A sum of squares for a multi-spin Ising model in a transverse field on the complete bipartite graph of 2 + 4 sites

Each site has a spin ½ with Pauli matrices X, Y, Z, and a string is a product of these. Enclose the lowest eigenvalue E₀ of
  (a) H = 3Z₁Z₂Z₃Z₄ + Z₁Z₂Z₃Z₅ + Z₁Z₂Z₃Z₆ + 3Z₁Z₂Z₄Z₅ + 3Z₁Z₂Z₄Z₆ + Z₁Z₂Z₅Z₆ − 5X₁ − 5X₂ − X₃ − 5X₄ − X₅ − X₆
  (b) H = −4Z₁Z₂Z₃Z₄ − 4Z₁Z₂Z₃Z₅ − 4Z₁Z₂Z₃Z₆ − 4Z₁Z₂Z₄Z₅ − 4Z₁Z₂Z₄Z₆ − 4Z₁Z₂Z₅Z₆ − 5X₁ − 5X₂ − 5X₃ − 5X₄ − 5X₅ − 5X₆

Bounds are rounded outwards (lower ones down, upper ones up). Unless stated otherwise, percentages come from the rounded numbers as printed.

(a) Giving each term its own lowest eigenvalue, E₀ ≥ −30. The aim is to write the energy as a constant plus squares A†A, whose means cannot be negative. H is unchanged by the site permutations (3 5 6), (1 2) and (3 5). Average the ground state over the group that these generate, and write ≃ between operators that then have equal means. Then H ≃ 9Z₁Z₂Z₃Z₄ + 3Z₁Z₂Z₃Z₅ − 10X₁ − 3X₃ − 5X₄. In A†A, two strings with real coefficients leave a cross term only if they commute, and a relative factor i reverses that. Take
  A₁ = 8 + Z₁Z₂Z₃Z₄ + Z₁Z₂Z₃Z₅ + Z₁Z₂Z₃Z₆ + 2Z₁Z₂Z₄Z₅ + Z₁Z₂Z₄Z₆ − 6X₂
    A₁² = 108 + 16Z₁Z₂Z₃Z₄ + 16Z₁Z₂Z₃Z₅ + 16Z₁Z₂Z₃Z₆ + 32Z₁Z₂Z₄Z₅ + 16Z₁Z₂Z₄Z₆ − 96X₂ + 2Z₄Z₅ + 2Z₄Z₆ + 4Z₃Z₅ + 2Z₃Z₆ + 6Z₅Z₆ + 6Z₃Z₄ + 6Z₃Z₄Z₅Z₆ ≃ 108 + 64Z₁Z₂Z₃Z₄ + 32Z₁Z₂Z₃Z₅ − 96X₁ + 10Z₃Z₄ + 12Z₃Z₅ + 6Z₃Z₄Z₅Z₆
  A₂ = 6 − 6X₅ − 2Z₃Z₅ − 2Z₅Z₆ − Z₃Z₄Z₅Z₆
    A₂² = 81 − 72X₅ − 24Z₃Z₅ − 24Z₅Z₆ − 12Z₃Z₄Z₅Z₆ + 8Z₃Z₆ + 4Z₄Z₆ + 4Z₃Z₄ ≃ 81 − 72X₃ − 40Z₃Z₅ − 12Z₃Z₄Z₅Z₆ + 8Z₃Z₄
  A₃ = 2Z₃ − 11Z₄ + Z₅ + 10iY₄ − 2Z₁Z₂Z₃ − Z₁Z₂Z₅ − 2Z₁Z₂Z₆
    A₃†A₃ = 235 − 44Z₃Z₄ + 8Z₃Z₅ − 10Z₁Z₂ − 8Z₁Z₂Z₃Z₅ − 8Z₁Z₂Z₃Z₆ − 22Z₄Z₅ − 220X₄ + 44Z₁Z₂Z₃Z₄ + 22Z₁Z₂Z₄Z₅ + 44Z₁Z₂Z₄Z₆ − 4Z₁Z₂Z₅Z₆ + 8Z₃Z₆ + 4Z₅Z₆ ≃ 235 − 66Z₃Z₄ + 20Z₃Z₅ − 10Z₁Z₂ − 20Z₁Z₂Z₃Z₅ − 220X₄ + 110Z₁Z₂Z₃Z₄
Let W = 5A₁² + 2A₂² + A₃†A₃, and compare it with the energy term by term:
operator | coefficient in W | in 48H
Z₁Z₂Z₃Z₄ | 5·64 + 110 = 430 | 432
Z₁Z₂Z₃Z₅ | 5·32 − 20 = 140 | 144
X₁ | 5·(−96) = −480 | −480
X₃ | 2·(−72) = −144 | −144
X₄ | −220 | −240
Z₃Z₄ | 5·10 + 2·8 − 66 = 0 | 0
Z₃Z₅ | 5·12 + 2·(−40) + 20 = 0 | 0
Z₃Z₄Z₅Z₆ | 5·6 + 2·(−12) = 6 | 0
Z₁Z₂ | −10 | 0
1 | 5·108 + 2·81 + 235 = 937 | 0
So 48H ≃ W − 937 + 2Z₁Z₂Z₃Z₄ + 4Z₁Z₂Z₃Z₅ − 20X₄ − 6Z₃Z₄Z₅Z₆ + 10Z₁Z₂. As ⟨W⟩ ≥ 0 and no string's mean exceeds 1 in size, E₀ ≥ (−937 − 2 − 4 − 20 − 6 − 10)/48 = −979/48 ≥ −20.3959.

For an upper bound, start from the state with X₁ = X₂ = X₃ = X₄ = X₅ = X₆ = 1. With c = cos θ and s = sin θ, U = exp(iθG/2) has U†PU = cP + i·sPG if P anticommutes with G. Apply U in turn for
  G = Z₁Y₂Z₄Z₆, c₁ = 40/41, s₁ = −9/41
  G = Z₁Z₂Y₃Z₄, c₂ = 40/41, s₂ = −9/41
  G = Z₁Z₂Z₄Y₅, c₃ = 40/41, s₃ = −9/41
Only products of the fixed strings have nonzero means in the starting state, so ⟨Z₁Z₂Z₃Z₄⟩ = s₂ = −9/41, ⟨Z₁Z₂Z₃Z₅⟩ = ⟨Z₁Z₂Z₃Z₆⟩ = ⟨Z₁Z₂Z₅Z₆⟩ = 0, ⟨Z₁Z₂Z₄Z₅⟩ = s₃ = −9/41, ⟨Z₁Z₂Z₄Z₆⟩ = s₁ = −9/41, ⟨X₁⟩ = ⟨X₂⟩ = ⟨X₄⟩ = c₁c₂c₃ = 64000/68921, ⟨X₃⟩ = c₂ = 40/41, ⟨X₅⟩ = c₃ = 40/41, ⟨X₆⟩ = c₁ = 40/41. This gives ⟨H⟩ = 3·(−9/41) + 3·(−9/41) + 3·(−9/41) − 5·(64000/68921) − 5·(64000/68921) − 40/41 − 5·(64000/68921) − 40/41 − 40/41 ≤ −18.8314.

Hence −20.3959 ≤ E₀ ≤ −18.8314, a gap of 8.3% of the trial energy's depth below the spectrum's mean (at 0). Numerically (uncertified) E₀ ≈ −19.4724, so the lower bound has 59% of the slack. Of the unrounded lower bound's slack in the ground state, in shares rounded to add up, the squares in turn hold 30%, 19%, 8%, and the leftover terms 43%.

(b) Term by term, E₀ ≥ −54. H is unchanged by the site permutations (3 4 5 6), (1 2) and (3 4). Average the ground state over the group that these generate, and write ≃ between operators that then have equal means. Then H ≃ −24Z₁Z₂Z₃Z₄ − 10X₁ − 20X₃. Take
  A₁ = 10 − 3Z₁Z₂Z₄Z₅ − 9X₄ − Z₃Z₄ + Z₃Z₅ − 2Z₄Z₆ − 2iZ₁Z₂Z₃Y₄ − iZ₁Z₂Y₄Z₆
    A₁†A₁ = 201 − 60Z₁Z₂Z₄Z₅ − 180X₄ − 20Z₃Z₄ + 20Z₃Z₅ − 40Z₄Z₆ + 6Z₁Z₂Z₃Z₅ − 42Z₁Z₂Z₃Z₄ + 12Z₁Z₂Z₅Z₆ − 6Z₃X₄Z₅ + 6X₄Z₅Z₆ − 18Z₁Z₂Z₄Z₆ − 2Z₄Z₅ + 8Z₃Z₆ + 8Z₁Z₂X₄ + 10Z₁Z₂Z₃X₄Z₆ − 4Z₃Z₄Z₅Z₆ ≃ 201 − 102Z₁Z₂Z₃Z₄ − 180X₃ − 34Z₃Z₄ + 8Z₁Z₂X₃ + 10Z₁Z₂Z₃Z₄X₅ − 4Z₃Z₄Z₅Z₆
  A₂ = 11Z₁Z₂Z₃Z₅ − 2Z₃Z₄ − Z₄Z₅ − 3Z₃Z₆ − Z₅Z₆ − 5iY₁Z₂Z₃Z₅ − 3iZ₁Y₂Z₃Z₅ + iZ₁Z₂Z₃Y₆ + iZ₁Z₂Z₅Y₆ − 3Z₃Z₄Z₅Z₆
    A₂†A₂ = 181 − 44Z₁Z₂Z₄Z₅ − 22Z₁Z₂Z₃Z₄ − 66Z₁Z₂Z₅Z₆ − 22Z₁Z₂Z₃Z₆ − 110X₁ − 66X₂ − 66Z₁Z₂Z₄Z₆ + 12Z₃Z₅ + 14Z₄Z₆ + 10Z₃Z₄Z₅Z₆ + 12Z₅Z₆ + 6Z₃Z₆ − 8Z₁Z₂X₆ − 8Z₁Z₂Z₃Z₅X₆ + 18Z₄Z₅ + 6Z₃Z₄ + 30X₁X₂ − 6Z₁Z₂Z₄Z₅X₆ − 6Z₁Z₂Z₃Z₄X₆ ≃ 181 − 220Z₁Z₂Z₃Z₄ − 176X₁ + 68Z₃Z₄ + 10Z₃Z₄Z₅Z₆ − 8Z₁Z₂X₃ − 20Z₁Z₂Z₃Z₄X₅ + 30X₁X₂
Let W = 2A₁†A₁ + A₂†A₂:
operator | in W | in 18H
Z₁Z₂Z₃Z₄ | 2·(−102) − 220 = −424 | −432
X₁ | −176 | −180
X₃ | 2·(−180) = −360 | −360
Z₃Z₄ | 2·(−34) + 68 = 0 | 0
Z₁Z₂X₃ | 2·8 − 8 = 8 | 0
Z₁Z₂Z₃Z₄X₅ | 2·10 − 20 = 0 | 0
Z₃Z₄Z₅Z₆ | 2·(−4) + 10 = 2 | 0
X₁X₂ | 30 | 0
1 | 2·201 + 181 = 583 | 0
So 18H ≃ W − 583 − 8Z₁Z₂Z₃Z₄ − 4X₁ − 8Z₁Z₂X₃ − 2Z₃Z₄Z₅Z₆ − 30X₁X₂. Thus E₀ ≥ (−583 − 8 − 4 − 8 − 2 − 30)/18 = −635/18 ≥ −35.2778.

For an upper bound, start from the state with X₁ = X₂ = X₃ = X₄ = X₅ = X₆ = 1. Apply U in turn for
  G = Z₁Y₂Z₃Z₆, c₁ = 40/41, s₁ = 9/41
  G = Z₁Z₂Y₄Z₆, c₂ = 40/41, s₂ = 9/41
  G = Z₁Z₂Z₄Y₅, c₃ = 40/41, s₃ = 9/41
  G = Z₁Z₂Z₃Y₅, c₄ = 40/41, s₄ = 9/41
Then ⟨Z₁Z₂Z₃Z₄⟩ = ⟨Z₁Z₂Z₅Z₆⟩ = 0, ⟨Z₁Z₂Z₃Z₅⟩ = s₁s₂s₃c₄ + c₃s₄ = 634320/2825761, ⟨Z₁Z₂Z₃Z₆⟩ = s₁ = 9/41, ⟨Z₁Z₂Z₄Z₅⟩ = s₃c₄ + s₁s₂c₃s₄ = 634320/2825761, ⟨Z₁Z₂Z₄Z₆⟩ = s₂ = 9/41, ⟨X₁⟩ = ⟨X₂⟩ = c₁c₂c₃c₄ = 2560000/2825761, ⟨X₃⟩ = c₁c₄ = 1600/1681, ⟨X₄⟩ = c₂c₃ = 1600/1681, ⟨X₅⟩ = c₃c₄ − s₁s₂s₃s₄ = 2683039/2825761, ⟨X₆⟩ = c₁c₂ = 1600/1681. This gives ⟨H⟩ = −4·(634320/2825761) − 4·(9/41) − 4·(634320/2825761) − 4·(9/41) − 5·(2560000/2825761) − 5·(2560000/2825761) − 5·(1600/1681) − 5·(1600/1681) − 5·(2683039/2825761) − 5·(1600/1681) ≤ −31.6361.

Hence −35.2778 ≤ E₀ ≤ −31.6361, a gap of 12% of the trial energy's depth below the spectrum's mean (at 0). Numerically E₀ ≈ −33.5446, so the upper bound has 52% of the slack. The squares hold 26%, 31%, and the leftover terms 43%.